Replacing the long-range repulsion in a 12-dot piece of the triangular lattice by a short-range lower bound

The dots, with one orbital each, lie on a triangular grid:

 1   2       3
   4   5   6   7   8
         9  10  11
          12

The 20 nearest-neighbour bonds are 1–2, 4–5–6–7–8, 9–10–11, 1–4, 2–4, 2–5, 3–6, 3–7, 5–9, 6–9, 6–10, 7–10, 7–11, 8–11, 9–12 and 10–12. The Hamiltonian is H = −t Σ hᵢⱼ + U Σ nᵢ↑nᵢ↓ + Σ Vᵢⱼnᵢnⱼ, where hᵢⱼ = Σσ (c†ᵢσ cⱼσ + h.c.) hops along a bond. Here t = 1 and U = 20, so energies are in units of t. The last sum has each pair of dots once. At r spacings apart, Vᵢⱼ is 6/r rounded to 0.01.

E₀ is the lowest energy of this finite extended Hubbard model with three electrons. How much of the repulsion can a short-range model keep, while staying below it as an operator?

Bounds are rounded outwards (lower ones down, upper ones up), and the uniform repulsion W is rounded down. Errors come from the printed numbers.

Up to one-body terms the repulsion is ½Σᵢⱼ Vᵢⱼnᵢnⱼ, with Vᵢᵢ = U. Some of its rows are:
dot 1: 20.00, 6.00, 2.00, 6.00, 3.46, 2.27, 1.66, 1.31, 2.27, 1.73, 1.38, 1.66
dot 2: 6.00, 20.00, 3.00, 6.00, 6.00, 3.46, 2.27, 1.66, 3.00, 2.27, 1.73, 2.00
dot 3: 2.00, 3.00, 20.00, 2.27, 3.46, 6.00, 6.00, 3.46, 3.00, 3.46, 3.00, 2.27
dot 4: 6.00, 6.00, 2.27, 20.00, 6.00, 3.00, 2.00, 1.50, 3.46, 2.27, 1.66, 2.27
dot 5: 3.46, 6.00, 3.46, 6.00, 20.00, 6.00, 3.00, 2.00, 6.00, 3.46, 2.27, 3.00
dot 6: 2.27, 3.46, 6.00, 3.00, 6.00, 20.00, 6.00, 3.00, 6.00, 6.00, 3.46, 3.46

Put xᵢ = nᵢ − ρᵢ, with ρ = (0.44, 0.25, 0.1, 0.27, 0.09, 0.19, 0.27, 0.37, 0.26, 0.24, 0.27, 0.25) rounded from the density of H's numerical ground state, so that Σxᵢ = 0; all eigenvalues below are on such neutral vectors. If V − W is positive semidefinite on them, dropping ½x·(V − W)x can only lower the energy. This is Onsager's argument, and it leaves the repulsion W and a one-body potential. The simpler model's ground state, tried in the full H, also gives an upper bound. A uniform on-site W can be as large as V's least eigenvalue, 11.623, whose charge pattern is (0.18, −0.23, 0.18, −0.21, 0.52, −0.45, −0.06, 0.11, −0.21, 0.49, −0.24, −0.09). With W = 11.62, the dropped term's mean in H's numerical ground state is spread over V's eigenvectors as follows.

eigenvalue v | ⟨x²⟩ along it | ½(v − 11.62)⟨x²⟩
11.623 | 0.1988 | 0.0003
12.116 | 0.2574 | 0.064
12.296 | 0.2290 | 0.077
13.024 | 0.2522 | 0.177
13.853 | 0.2780 | 0.310
14.066 | 0.2715 | 0.332
15.066 | 0.2373 | 0.409
16.264 | 0.1866 | 0.433
19.926 | 0.1376 | 0.571
22.396 | 0.0893 | 0.481
29.574 | 0.0227 | 0.204

A small semidefinite program then chooses, for each of three ranges, a W that is positive semidefinite on neutral vectors and makes that mean nearly least, and V − W ⪰ 0 is checked exactly after rounding. The longest-ranged W is not shown. The table has each entry where some W isn't 0.

dot or pair | V | W on-site | W up to one bond
1 | 20.00 | 12.99 | 17.11
2 | 20.00 | 13.55 | 15.97
3 | 20.00 | 12.64 | 15.36
4 | 20.00 | 13.70 | 14.52
5 | 20.00 | 8.62 | 14.54
6 | 20.00 | 11.61 | 14.93
7 | 20.00 | 12.27 | 15.43
8 | 20.00 | 13.05 | 16.49
9 | 20.00 | 11.91 | 15.27
10 | 20.00 | 10.02 | 14.73
11 | 20.00 | 13.38 | 15.82
12 | 20.00 | 14.01 | 16.38
1–2 | 6.00 | 0 | 2.88
1–4 | 6.00 | 0 | 2.07
2–4 | 6.00 | 0 | 1.80
2–5 | 6.00 | 0 | 1.65
3–6 | 6.00 | 0 | 1.83
3–7 | 6.00 | 0 | 1.85
4–5 | 6.00 | 0 | 1.27
5–6 | 6.00 | 0 | 1.50
5–9 | 6.00 | 0 | 1.52
6–7 | 6.00 | 0 | 1.91
6–9 | 6.00 | 0 | 1.56
6–10 | 6.00 | 0 | 1.50
7–8 | 6.00 | 0 | 2.14
7–10 | 6.00 | 0 | 1.64
7–11 | 6.00 | 0 | 2.14
8–11 | 6.00 | 0 | 2.63
9–10 | 6.00 | 0 | 1.67
9–12 | 6.00 | 0 | 2.56
10–11 | 6.00 | 0 | 1.60
10–12 | 6.00 | 0 | 1.84

Each interacting model's energy is certified by Cholesky factorization in every spin sector, in about 0.04 s. The best determinant found gives −0.001, which is 0.375 above the last row's upper bound. Errors are measured from that bound, as shares of this correlation energy.

W | largest eigenvalue of V − W | dropped term's mean in H's state | Σ⟨nᵢ↑nᵢ↓⟩ in the simpler model | E₀ ≥ | E₀ ≤ | lower bound's error
none (Hartree) | 29.57 | 15.611 | 0.44 | −19.733 | 11.279 | 5162%
uniform on-site | 17.95 | 3.058 | 0.02 | −3.873 | 0.317 | 933%
on-site | 17.06 | 2.076 | 0.02 | −3.125 | 0.860 | 733%
up to one bond | 8.75 | 0.590 | 0.01 | −1.009 | −0.325 | 169%
up to two bonds | 3.56 | 0.193 | 0.01 | −0.577 | −0.368 | 54%
all of V | 0.00 | 0.000 | 0.01 | −0.377 | −0.376 | –

A lower bound loses the dropped mean plus whatever the simpler model gains by relaxing: in the row “on-site”, 2.076 + 0.673 = 2.749. Cutting V off in the fluctuations x, while keeping the one-body potential, isn't safe. Taking U alone or U and the bonds' Vᵢⱼ as W leaves least eigenvalues of −8.38 and −9.19 in V − W, and gives energies of about 5.242 and −0.127, both above E₀.